Be₂⁶⁺ at a bond length of 0.7: a two-sided bound from Temple's inequality, with a James–Coolidge function

Electrons 1 and 2 move around two fixed nuclei on the z axis: A, of charge 4, at z = −0.35, and B, of charge 4, at z = 0.35. Electron 1's distances from them are a₁ and b₁, electron 2's are a₂ and b₂, u is the distance between the electrons, and ∇ acts on the coordinates of both. E is the ground-state energy. In atomic units, without the constant Coulomb energy between A and B,
  H = −∇²/2 + V, with V = −4/a₁ − 4/a₂ − 4/b₁ − 4/b₂ + 1/u.
The task is to bound E from both sides, without a basis set. Proved bounds are rounded outwards at each step, starting from unrounded values, and the window comes from the printed bounds.

Use the prolate spheroidal coordinates λ₁ = (a₁ + b₁)/0.7 and μ₁ = (a₁ − b₁)/0.7, let p₁ = λ₁² − μ₁², and likewise for electron 2, so that V = 1/u − 160λ₁/(7p₁) − 160λ₂/(7p₂). The ground state is unique and positive, so it is a function of λ₁, μ₁, λ₂, μ₂ and u that is symmetric in 1 and 2, and even when μ₁ and μ₂ both change sign. With Δ = ∇²,
  |∇λ₁|² = 400(λ₁² − 1)/(49p₁), |∇μ₁|² = 400(1 − μ₁²)/(49p₁), |∇u|² = 2, Δλ₁ = 800λ₁/(49p₁), Δμ₁ = −800μ₁/(49p₁), Δu = 4/u,
  ∇λ₁·∇u = (λ₁(p₁ − λ₂² − μ₂² + 400u²/49) + 2λ₂μ₁μ₂)/(2up₁),
  ∇μ₁·∇u = −(μ₁(−p₁ − λ₂² − μ₂² + 400u²/49) + 2λ₁λ₂μ₂)/(2up₁),
and likewise with 1 and 2 exchanged. The other products of gradients are 0.

Let E₁ be the next level among states of this form. On these states (H − E)(H − E₁) ≥ 0, as no level lies between. For a trial state with mean ⟨H⟩ < E₁ and variance σ² = ⟨H²⟩ − ⟨H⟩², that gives
  ⟨H⟩ − σ²/(E₁ − ⟨H⟩) ≤ E ≤ ⟨H⟩ (Temple's inequality).
E₁ may be replaced by a proved lower bound that is still above ⟨H⟩, but not by a variational estimate, which is too high. So first bound E₁ from below.

Leaving out the repulsion can only lower each level, and leaves sums of two orbital energies. The two orbitals have opposite angular momenta about the axis, and a larger angular momentum costs more. The lowest such state of this form is 1σg², and every other is at least as high as 1σg2σg, 1σu² or 1πu².

To bound the orbital energies from below, let T = (k² − ∇²)/2 for one electron, and let −U be its attraction to the nuclei. By the Birman–Schwinger principle, it has as many levels below −k²/2 as kT⁻¹U has eigenvalues above k. For one nucleus of charge Z, that operator's eigenvalues are Z/n, and its eigenfunctions are the Sturmians of shell n, which are hydrogen-like orbitals that all have the exponent k. Keep the shells n ≤ N on each nucleus, and raise its other eigenvalues to Z/(N + 1). The result is the constant 8/(N + 1) plus an operator of finite rank, whose eigenvalues come from the Sturmians' overlaps, such as (1 + kR) exp(−kR) for two 1s Sturmians a distance R apart. Solving for k, separately for each parity in x, y and z, gives these lower bounds:
  orbital | N = 1 | N = 2 | N = 3
  1σg | −18.88 | −16.11 | −15.48
  2σg | −8.01 | −6.14 | −5.52
  1σu | −16.99 | −13.10 | −11.99
  1πu | −8.01 | −6.60 | −6.38
Those for N = 3 were verified in interval arithmetic. They give −21.00 for 1σg2σg, −23.98 for 1σu² and −12.76 for 1πu², which proves E₁ ≥ −23.98.

Now take ψ = P exp(−S), with P a polynomial and S = α(λ₁ + λ₂). Then
  Hψ = (WP + ∇S·∇P − ΔP/2) exp(−S), with W = V + ΔS/2 − |∇S|²/2.
If every term of P has a factor 1 + u/2 or u², the pole 1/u cancels. The variance is the mean square of Hψ/ψ − ⟨H⟩, the deviation of the local energy. The tables of regions show where that is large, but do not steer the search. Each round screens the unused terms in a fixed list of 42, with rough integrals and exponents. It shortlists the three that look best and, at random, up to three that look poorer, optimizes these more accurately, and keeps whichever gives the least σ². From round 4 on, it also keeps the runner-up, not counting near-ties, if that cuts σ² by a further 12% or so. For each state that is kept, P is optimized again after S is rounded. These rounds are only computed, and the last state is then treated rigorously.

Start with S = 1.8(λ₁ + λ₂) and P = 1 + u/2.
Then ⟨H⟩ ≈ −26.81 and σ² ≈ 42. Temple's correction is about 42/2.8 ≈ 15.

Round 1. Of five regions, which may overlap, these have the largest shares of the variance:
  region | probability | share of σ² | mean deviation there
  an electron within 0.1 of a nucleus | 5% | 61% | −16
  an electron over 0.5 from both nuclei | 34% | 20% | 0.2
  μ₁μ₂ < −0.4 | 9% | 27% | −7
With the parameters that minimize σ² for each shortlisted term:
  term | its coefficient | ⟨H⟩ | σ²
  (1 + u/2)(λ₁λ₂μ₁² + λ₁λ₂μ₂²) | 0.69 | −27.82 | 9.09
  (1 + u/2)(μ₁² + μ₂²) | 1.0 | −27.97 | 3.40
  (1 + u/2)(μ₁³μ₂ + μ₁μ₂³) | −0.16 | −26.84 | 41.3
  (1 + u/2)(λ₁μ₂² + λ₂μ₁²) | 0.58 | −27.90 | 6.25
  (1 + u/2)(λ₁² + λ₂²) | 0.15 | −26.81 | 41.0
  (1 + u/2)(λ₁³ + λ₂³) | 0.062 | −26.74 | 40.2
Keep (1 + u/2)(μ₁² + μ₂²). Rounded, S = 1.8(λ₁ + λ₂) and P = (1 + u/2)(1 + μ₁² + μ₂²).
Then ⟨H⟩ ≈ −27.96 and σ² ≈ 3.4. Temple's correction is about 3.4/4.0 ≈ 0.85.

Round 2. Of five regions, which may overlap, these have the largest shares of the variance:
  region | probability | share of σ² | mean deviation there
  an electron within 0.1 of a nucleus | 9% | 48% | −0.9
  μ₁μ₂ > 0.4 | 12% | 27% | −0.7
  μ₁μ₂ < −0.4 | 17% | 33% | −1.1
With the parameters that minimize σ² for each shortlisted term:
  term | its coefficient | ⟨H⟩ | σ²
  (1 + u/2)(μ₁⁴μ₂² + μ₁²μ₂⁴) | 0.37 | −28.009 | 0.887
  u²(λ₁ + λ₂) | −0.030 | −27.971 | 3.35
  μ₁²μ₂²(1 + u/2) | 0.75 | −28.003 | 1.52
  (1 + u/2)(λ₁μ₁²μ₂² + λ₂μ₁²μ₂²) | 0.27 | −27.999 | 1.75
  u²(μ₁⁴ + μ₂⁴) | 0.29 | −27.974 | 2.77
  u³(λ₁ + λ₂) | no gain (meaning under about 1%)
Keep (1 + u/2)(μ₁⁴μ₂² + μ₁²μ₂⁴). Rounded, S = 1.76(λ₁ + λ₂) and P = (1 + u/2)(1 + 0.9(μ₁² + μ₂²) + 0.4(μ₁⁴μ₂² + μ₁²μ₂⁴)).
Then ⟨H⟩ ≈ −28.010 and σ² ≈ 0.91. Temple's correction is about 0.91/4.0 ≈ 0.23.

Round 3. Of five regions, which may overlap, these have the largest shares of the variance:
  region | probability | share of σ² | mean deviation there
  u < 0.3 | 10% | 21% | −0.3
  an electron within 0.1 of a nucleus | 9% | 28% | within ±0.05
  an electron over 0.5 from both nuclei | 30% | 27% | 0.1
With the parameters that minimize σ² for each shortlisted term:
  term | its coefficient | ⟨H⟩ | σ²
  (1 + u/2)(λ₁μ₂⁴ + λ₂μ₁⁴) | 0.046 | −28.009 | 0.710
  (1 + u/2)(μ₁⁴ + μ₂⁴) | 0.086 | −28.009 | 0.679
  (1 + u/2)(λ₁μ₁² + λ₂μ₂²) | −0.052 | −28.009 | 0.872
  μ₁μ₂u³ | no gain
  μ₁³μ₂³(1 + u/2) | no gain
  (1 + u/2)(λ₁μ₁⁴ + λ₂μ₂⁴) | 0.067 | −28.009 | 0.725
Keep (1 + u/2)(μ₁⁴ + μ₂⁴). Rounded, S = 1.75(λ₁ + λ₂) and P = (1 + u/2)(1 + 0.8(μ₁² + μ₂²) + 0.3(μ₁⁴μ₂² + μ₁²μ₂⁴) + 0.09(μ₁⁴ + μ₂⁴)).
Then ⟨H⟩ ≈ −28.008 and σ² ≈ 0.68. Temple's correction is about 0.68/4.0 ≈ 0.17.

Round 4. Of five regions, which may overlap, these have the largest shares of the variance:
  region | probability | share of σ² | mean deviation there
  u < 0.3 | 10% | 17% | −0.5
  an electron over 0.5 from both nuclei | 31% | 27% | 0.2
  μ₁μ₂ < −0.4 | 18% | 20% | −0.5
With the parameters that minimize σ² for each shortlisted term:
  term | its coefficient | ⟨H⟩ | σ²
  μ₁μ₂(1 + u/2) | −0.20 | −28.015 | 0.554
  μ₁²μ₂²(1 + u/2) | 0.42 | −28.012 | 0.540
  u⁴ | −0.053 | −28.012 | 0.640
  (1 + u/2)(λ₁μ₁⁴ + λ₂μ₂⁴) | no gain
One more, within 2% of the best, is left out of the table.
The table's best two together give σ² ≈ 0.426.
Keep μ₁²μ₂²(1 + u/2) and μ₁μ₂(1 + u/2). Rounded, S = 1.75(λ₁ + λ₂) and P = (1 + u/2)(1 + 0.7(μ₁² + μ₂²) + 0.14(μ₁⁴μ₂² + μ₁²μ₂⁴) + 0.13(μ₁⁴ + μ₂⁴) + 0.4μ₁²μ₂² − 0.2μ₁μ₂).
Then ⟨H⟩ ≈ −28.016 and σ² ≈ 0.43. Temple's correction is about 0.43/4.0 ≈ 0.11.

Round 5. Of five regions, which may overlap, these have the largest shares of the variance:
  region | probability | share of σ² | mean deviation there
  u < 0.3 | 9% | 25% | −0.7
  an electron over 0.5 from both nuclei | 31% | 36% | 0.2
  μ₁μ₂ > 0.4 | 11% | 21% | −0.3
With the parameters that minimize σ² for each shortlisted term:
  term | its coefficient | ⟨H⟩ | σ²
  u² | −0.23 | −28.028 | 0.219
  μ₁μ₂u² | no gain
  (1 + u/2)(λ₁μ₂² + λ₂μ₁²) | no gain
  (1 + u/2)(λ₁μ₁μ₂ + λ₂μ₁μ₂) | 0.032 | −28.018 | 0.419
  u²(λ₁ + λ₂) | −0.045 | −28.026 | 0.293
  u²(μ₁² + μ₂²) | −0.24 | −28.023 | 0.291
The table's best two together give σ² ≈ 0.109.
Keep u² and u²(μ₁² + μ₂²). Rounded, S = 1.7(λ₁ + λ₂) and P = (1 + u/2)(1 + 0.75(μ₁² + μ₂²) + 0.14(μ₁⁴μ₂² + μ₁²μ₂⁴) + 0.14(μ₁⁴ + μ₂⁴) + 0.4μ₁²μ₂² − 0.25μ₁μ₂) − 0.22u² − 0.2u²(μ₁² + μ₂²).
Then ⟨H⟩ ≈ −28.030 and σ² ≈ 0.11. Temple's correction is about 0.11/4.1 ≈ 0.027.

Round 6. With the parameters that minimize σ² for each shortlisted term:
  term | its coefficient | ⟨H⟩ | σ²
  u⁴ | 0.039 | −28.030 | 0.0927
  u³ | 0.11 | −28.031 | 0.0852
  u³(λ₁ + λ₂) | 0.013 | −28.030 | 0.0930
  (1 + u/2)(λ₁μ₂² + λ₂μ₁²) | no gain
  (1 + u/2)(λ₁μ₂⁴ + λ₂μ₁⁴) | no gain
Keep u³. Rounded, S = 1.7(λ₁ + λ₂) and P = (1 + u/2)(1 + 0.75(μ₁² + μ₂²) + 0.15(μ₁⁴μ₂² + μ₁²μ₂⁴) + 0.14(μ₁⁴ + μ₂⁴) + 0.4μ₁²μ₂² − 0.26μ₁μ₂) − 0.34u² − 0.2u²(μ₁² + μ₂²) + 0.11u³.
Then ⟨H⟩ ≈ −28.031 and σ² ≈ 0.089. Temple's correction is about 0.089/4.1 ≈ 0.022.

Round 7. Of five regions, which may overlap, these have the largest shares of the variance:
  region | probability | share of σ² | mean deviation there
  an electron within 0.1 of a nucleus | 9% | 27% | 0.1
  an electron over 0.5 from both nuclei | 30% | 32% | 0.04
  μ₁μ₂ > 0.4 | 12% | 33% | 0.20
With the parameters that minimize σ² for each shortlisted term:
  term | its coefficient | ⟨H⟩ | σ²
  u²(μ₁⁴ + μ₂⁴) | no gain
  (1 + u/2)(λ₁μ₁³μ₂ + λ₂μ₁μ₂³) | −0.028 | −28.031 | 0.0765
  u⁴ | −0.064 | −28.031 | 0.0812
  (1 + u/2)(λ₁μ₁μ₂³ + λ₂μ₁³μ₂) | −0.012 | −28.031 | 0.0821
  (1 + u/2)(λ₁μ₁²μ₂² + λ₂μ₁²μ₂²) | −0.032 | −28.031 | 0.0831
  μ₁³μ₂³(1 + u/2) | no gain
Keep (1 + u/2)(λ₁μ₁³μ₂ + λ₂μ₁μ₂³). Rounded, S = 1.7(λ₁ + λ₂) and P = (1 + u/2)(1 + 0.76(μ₁² + μ₂²) + 0.14(μ₁⁴μ₂² + μ₁²μ₂⁴) + 0.14(μ₁⁴ + μ₂⁴) + 0.4μ₁²μ₂² − 0.24μ₁μ₂ − 0.03(λ₁μ₁³μ₂ + λ₂μ₁μ₂³)) − 0.32u² − 0.24u²(μ₁² + μ₂²) + 0.1u³.
Then ⟨H⟩ ≈ −28.031 and σ² ≈ 0.078. Temple's correction is about 0.078/4.1 ≈ 0.019.

Round 8. With the parameters that minimize σ² for each shortlisted term:
  term | its coefficient | ⟨H⟩ | σ²
  (1 + u/2)(λ₁³ + λ₂³) | −0.0015 | −28.031 | 0.0721
  (1 + u/2)(λ₁μ₂⁴ + λ₂μ₁⁴) | no gain
Two more, within 2% of the best, are left out of the table.
Keep (1 + u/2)(λ₁³ + λ₂³). Rounded, S = 1.69(λ₁ + λ₂) and P = (1 + u/2)(1 + 0.76(μ₁² + μ₂²) + 0.14(μ₁⁴μ₂² + μ₁²μ₂⁴) + 0.14(μ₁⁴ + μ₂⁴) + 0.4μ₁²μ₂² − 0.24μ₁μ₂ − 0.03(λ₁μ₁³μ₂ + λ₂μ₁μ₂³) − 0.002(λ₁³ + λ₂³)) − 0.33u² − 0.27u²(μ₁² + μ₂²) + 0.13u³.
Then ⟨H⟩ ≈ −28.031 and σ² ≈ 0.074. Temple's correction is about 0.074/4.1 ≈ 0.018.

Round 9. Of five regions, which may overlap, these have the largest shares of the variance:
  region | probability | share of σ² | mean deviation there
  an electron within 0.1 of a nucleus | 9% | 28% | −0.03
  an electron over 0.5 from both nuclei | 30% | 35% | −0.01
  μ₁μ₂ > 0.4 | 12% | 34% | 0.10
With the parameters that minimize σ² for each shortlisted term:
  term | its coefficient | ⟨H⟩ | σ²
  μ₁³μ₂³(1 + u/2) | 0.025 | −28.031 | 0.0704
  (1 + u/2)(λ₁μ₁⁴ + λ₂μ₂⁴) | no gain
  (1 + u/2)(λ₁ + λ₂) | 0.033 | −28.031 | 0.0687
  μ₁μ₂u³ | 0.076 | −28.031 | 0.0664
  u²(λ₁μ₁μ₂ + λ₂μ₁μ₂) | 0.020 | −28.031 | 0.0681
One more, within 2% of the best, is left out of the table.
Keep μ₁μ₂u³. Rounded, S = 1.69(λ₁ + λ₂) and P = (1 + u/2)(1 + 0.75(μ₁² + μ₂²) + 0.14(μ₁⁴μ₂² + μ₁²μ₂⁴) + 0.14(μ₁⁴ + μ₂⁴) + 0.4μ₁²μ₂² − 0.24μ₁μ₂ − 0.04(λ₁μ₁³μ₂ + λ₂μ₁μ₂³) − 0.002(λ₁³ + λ₂³)) − 0.35u² − 0.26u²(μ₁² + μ₂²) + 0.15u³ + 0.07μ₁μ₂u³.
Then ⟨H⟩ ≈ −28.032 and σ² ≈ 0.068. Temple's correction is about 0.068/4.1 ≈ 0.017.

Round 10. With the parameters that minimize σ² for each shortlisted term:
  term | its coefficient | ⟨H⟩ | σ²
  (1 + u/2)(μ₁³μ₂ + μ₁μ₂³) | 0.031 | −28.032 | 0.0628
  u³(μ₁² + μ₂²) | 0.098 | −28.032 | 0.0601
  (1 + u/2)(λ₁²λ₂ + λ₁λ₂²) | no gain
One more, within 2% of the best, is left out of the table.
Keep u³(μ₁² + μ₂²). Rounded, S = 1.69(λ₁ + λ₂) and P = (1 + u/2)(1 + 0.76(μ₁² + μ₂²) + 0.13(μ₁⁴μ₂² + μ₁²μ₂⁴) + 0.15(μ₁⁴ + μ₂⁴) + 0.43μ₁²μ₂² − 0.25μ₁μ₂ − 0.04(λ₁μ₁³μ₂ + λ₂μ₁μ₂³) − 0.002(λ₁³ + λ₂³)) − 0.32u² − 0.36u²(μ₁² + μ₂²) + 0.12u³ + 0.11μ₁μ₂u³ + 0.09u³(μ₁² + μ₂²).
Then ⟨H⟩ ≈ −28.032 and σ² ≈ 0.062. Temple's correction is about 0.062/4.1 ≈ 0.015.

Round 11. Of five regions, which may overlap, these have the largest shares of the variance:
  region | probability | share of σ² | mean deviation there
  an electron within 0.1 of a nucleus | 9% | 34% | 0.08
  an electron over 0.5 from both nuclei | 30% | 33% | −0.01
  μ₁μ₂ > 0.4 | 12% | 31% | 0.07
With the parameters that minimize σ² for each shortlisted term:
  term | its coefficient | ⟨H⟩ | σ²
  (1 + u/2)(λ₁μ₂² + λ₂μ₁²) | no gain
  (1 + u/2)(λ₁μ₁μ₂ + λ₂μ₁μ₂) | −0.022 | −28.032 | 0.0574
  u²(μ₁⁴ + μ₂⁴) | −0.057 | −28.032 | 0.0538
One more, within 2% of the best, is left out of the table.
Keep u²(μ₁⁴ + μ₂⁴). Rounded, S = 1.68(λ₁ + λ₂) and P = (1 + u/2)(1 + 0.75(μ₁² + μ₂²) + 0.14(μ₁⁴μ₂² + μ₁²μ₂⁴) + 0.16(μ₁⁴ + μ₂⁴) + 0.43μ₁²μ₂² − 0.24μ₁μ₂ − 0.053(λ₁μ₁³μ₂ + λ₂μ₁μ₂³) − 0.0027(λ₁³ + λ₂³)) − 0.34u² − 0.37u²(μ₁² + μ₂²) + 0.13u³ + 0.15μ₁μ₂u³ + 0.12u³(μ₁² + μ₂²) − 0.06u²(μ₁⁴ + μ₂⁴).
Then ⟨H⟩ ≈ −28.032 and σ² ≈ 0.056. Temple's correction is about 0.056/4.1 ≈ 0.014.

Round 12. With the parameters that minimize σ² for each shortlisted term:
  term | its coefficient | ⟨H⟩ | σ²
  (1 + u/2)(λ₁μ₁⁴ + λ₂μ₂⁴) | no gain
  (1 + u/2)(λ₁²λ₂ + λ₁λ₂²) | −0.0019 | −28.032 | 0.0511
  u⁴ | −0.046 | −28.032 | 0.0518
  (1 + u/2)(λ₁²μ₂² + λ₂²μ₁²) | no gain
  λ₁λ₂μ₁μ₂(1 + u/2) | −0.018 | −28.032 | 0.0495
  (1 + u/2)(λ₁ + λ₂) | no gain
Keep λ₁λ₂μ₁μ₂(1 + u/2). Rounded, S = 1.68(λ₁ + λ₂) and P = (1 + u/2)(1 + 0.75(μ₁² + μ₂²) + 0.14(μ₁⁴μ₂² + μ₁²μ₂⁴) + 0.16(μ₁⁴ + μ₂⁴) + 0.44μ₁²μ₂² − 0.22μ₁μ₂ − 0.05(λ₁μ₁³μ₂ + λ₂μ₁μ₂³) − 0.002(λ₁³ + λ₂³) − 0.02λ₁λ₂μ₁μ₂) − 0.35u² − 0.36u²(μ₁² + μ₂²) + 0.13u³ + 0.19μ₁μ₂u³ + 0.12u³(μ₁² + μ₂²) − 0.05u²(μ₁⁴ + μ₂⁴).
Then ⟨H⟩ ≈ −28.032 and σ² ≈ 0.051. Temple's correction is about 0.051/4.1 ≈ 0.012.
One more round still finds a gain, but only 12 rounds were planned, so stop here.

For the last state kept, Neumann's expansion of 1/u reduces the integrals to one dimension, where they were enclosed in interval arithmetic. One term of (Hψ)² has a factor 1/u², which that expansion can't treat. It is the square of a vector's component along the line between the electrons, and where they are close it was bounded by the whole vector's square, which adds a little to the variance. The result is ⟨H⟩ ≈ −28.03152 and σ² ≤ 0.0518. Temple's correction is at most 0.0518/4.05 ≤ 0.0128, which proves −28.0444 ≤ E ≤ −28.0315, a window of 0.013.